The equation of state of the Kondo lattice model on a chain with triangles and three sites per cell

Spin-½ electrons move on an infinite one-dimensional lattice with sites A, B and C in each cell. Each site i also has a localized spin ½, labelled i′. Each cell's bonds, with the far end's cell offset in brackets, are of five types:
  α: A–B
  β: A–C
  γ: B–C
  δ: C–B(1)
  ζ: C–C(1)
Coordination numbers are 2 for A, 3 for B, and 5 for C.

  H = −Σ_bonds t T_ij + Σ_sites J_K S_i·S_i′,

with T_ij = Σ_σ (c†_iσ c_jσ + h.c.), n_i = n_i↑ + n_i↓ and S_i the spin at i. Here t = 1 and J_K = 3. Let e(n) be the ground-state energy per site at n electrons per site. What do bounds on it prove about the chemical potential, the charge gap at n = 4/3 and phase separation?

Bounds are rounded outwards (lower ones down, upper ones up), the lines' intercepts down and trial values Φ up. Percentages come from the printed numbers.

Lower bounds come from Anderson's argument. In a symmetry-averaged state equivalent terms have equal means, so one cell of H − μ Σ n_i has the same mean as any cluster operator h with the same total coefficient for each type of term. That mean is at least the lowest level of h over all particle numbers, or the sum of these if several clusters share h. The coefficients are optimized on the sites A0 B0 C0 (I) and C0 B1 C1 (II), and then on C0 A1 B1 C1 B2, there with T_ij and S_i·S_j allowed on further pairs, in 2 s a point. Sites are named by position, so B1 is site B of cell 1. Upper bounds are from matrix-product states of bond dimension up to 56. The gap between the two is given relative to the energy that the upper bound gains over uncorrelated sites, filled at random so as to minimize just the on-site terms.

At n = 4/3, with sites numbered from 1 as listed, the coefficients on three sites, at μ = 2.01, round to
  h on I = −T_12 − T_13 − 0.38 T_23 + 3 S_1·S_1′ + 1.74 S_2·S_2′ + 0.97 S_3·S_3′ − 2.01 n_1 − 1.16 n_2 − 0.6 n_3.
  h on II = −0.62 T_23 − T_12 − T_13 + 1.26 S_2·S_2′ + 1.26 S_1·S_1′ + 0.77 S_3·S_3′ − 0.85 n_2 − 0.88 n_1 − 0.53 n_3.
With 0, 1, 2, … electrons the lowest levels are about 0.00, −4.85, −7.47, −8.88, −9.132, −8.74, −7.54 on I; 0.00, −3.13, −5.34, −6.145, −6.145, −5.57, −4.52 on II. The proved minima give e ≥ [−9.1322 − 6.1451 + 2.01 × 4]/3 ≥ −2.413.

The table's other lower bounds, including all those on 5 sites, come from separate certificates that are not shown. Unless stated otherwise, what follows uses the better lower bound in each row. Each certificate holds at every density, as a line of slope μ below e(n).
n | lower bound, 3 sites | lower bound, 5 sites | upper bound | uncorrelated sites | gap | the better bound's line
1/6 | −0.883 | −0.872 | −0.783 | −0.375 | 22% | −0.001 − 5.231n
1/3 | −1.662 | −1.477 | −1.367 | −0.750 | 18% | −0.405 − 3.218n
2/3 | −2.599 | −2.293 | −2.138 | −1.500 | 24% | −1.097 − 1.794n
1 | −2.901 | −2.716 | −2.616 | −2.250 | 27% | −2.602 − 0.114n
4/3 | −2.413 | −2.190 | −2.107 | −1.500 | 14% | −5.23 + 2.28n
5/3 | −1.381 | −1.265 | −1.201 | −0.750 | 14% | −6.649 + 3.23n
11/6 | −0.723 | −0.705 | −0.647 | −0.375 | 21% | −8.415 + 4.205n
Exactly, e(0) = 0 and e(2) = 0.

Since e is convex, its slopes on either side of n lie between those of any chords to a lower and a higher density. The best chords give:
  n = 1/6: μ ≥ (−0.872 − 0)/(1/6) ≥ −5.24 and μ ≤ (−1.367 + 0.872)/(1/6) ≤ −2.97
  n = 1/3: μ ≥ (−1.477 + 0.783)/(1/6) ≥ −4.17 and μ ≤ (−2.138 + 1.477)/(1/3) ≤ −1.98
  n = 2/3: μ ≥ (−2.293 + 1.367)/(1/3) ≥ −2.78 and μ ≤ (−2.616 + 2.293)/(1/3) ≤ −0.96
  n = 1: μ ≥ (−2.716 + 2.138)/(1/3) ≥ −1.74 and μ ≤ (−2.107 + 2.716)/(1/3) ≤ 1.83
  n = 4/3: μ ≥ (−2.190 + 2.616)/(1/3) ≥ 1.27 and μ ≤ (−1.201 + 2.190)/(1/3) ≤ 2.97
  n = 5/3: μ ≥ (−1.265 + 2.107)/(1/3) ≥ 2.52 and μ ≤ (−0.647 + 1.265)/(1/6) ≤ 3.71
  n = 11/6: μ ≥ (−0.705 + 1.201)/(1/6) ≥ 2.97 and μ ≤ (0 + 0.705)/(1/6) ≤ 4.23
The charge gap at n = 4/3, the jump of the slope, is at most 2.97 − 1.27 = 1.7. Chords cannot show that it is positive.

If two densities coexist, e is linear between them. That rules out these pairs, and any that enclose them:
  0 and 1/3: mixed with weights 1/2 and 1/2, they have energy at least −0.739, but e(1/6) ≤ −0.783;
  1/6 and 2/3: mixed with weights 2/3 and 1/3, they have energy at least −1.346, but e(1/3) ≤ −1.367;
  1/3 and 1: mixed with weights 1/2 and 1/2, they have energy at least −2.097, but e(2/3) ≤ −2.138;
  2/3 and 4/3: mixed with weights 1/2 and 1/2, they have energy at least −2.242, but e(1) ≤ −2.616;
  1 and 5/3: mixed with weights 1/2 and 1/2, they have energy at least −1.991, but e(4/3) ≤ −2.107;
  4/3 and 11/6: mixed with weights 1/3 and 2/3, they have energy at least −1.200, but e(5/3) ≤ −1.201;
  5/3 and 2: mixed with weights 1/2 and 1/2, they have energy at least −0.633, but e(11/6) ≤ −0.647.

At a given μ the density minimizes e − μn. A line a + sn and a trial value Φ of e − μn then require a + (s − μ)n ≤ Φ.
  At μ = −3.5 the state with n = 1/3 reaches −0.200, so n ≥ (−0.200 + 0.001)/(−5.231 + 3.5) ≥ 0.11 and n ≤ (−0.200 + 1.097)/(−1.794 + 3.5) ≤ 0.53.
  At μ = −1.5 the state with n = 2/3 reaches −1.138, so n ≥ (−1.138 + 0.405)/(−3.218 + 1.5) ≥ 0.42 and n ≤ (−1.138 + 2.602)/(−0.114 + 1.5) ≤ 1.06.
  At μ = 0.5 the state with n = 1 reaches −3.116, so n ≥ (−3.116 + 1.097)/(−1.794 − 0.5) ≥ 0.88 and n ≤ (−3.116 + 5.230)/(2.28 − 0.5) ≤ 1.19.
  At μ = 2.5 the state with n = 4/3 reaches −5.440, so n ≥ (−5.440 + 2.602)/(−0.114 − 2.5) ≥ 1.08 and n ≤ (−5.440 + 6.649)/(3.23 − 2.5) ≤ 1.66.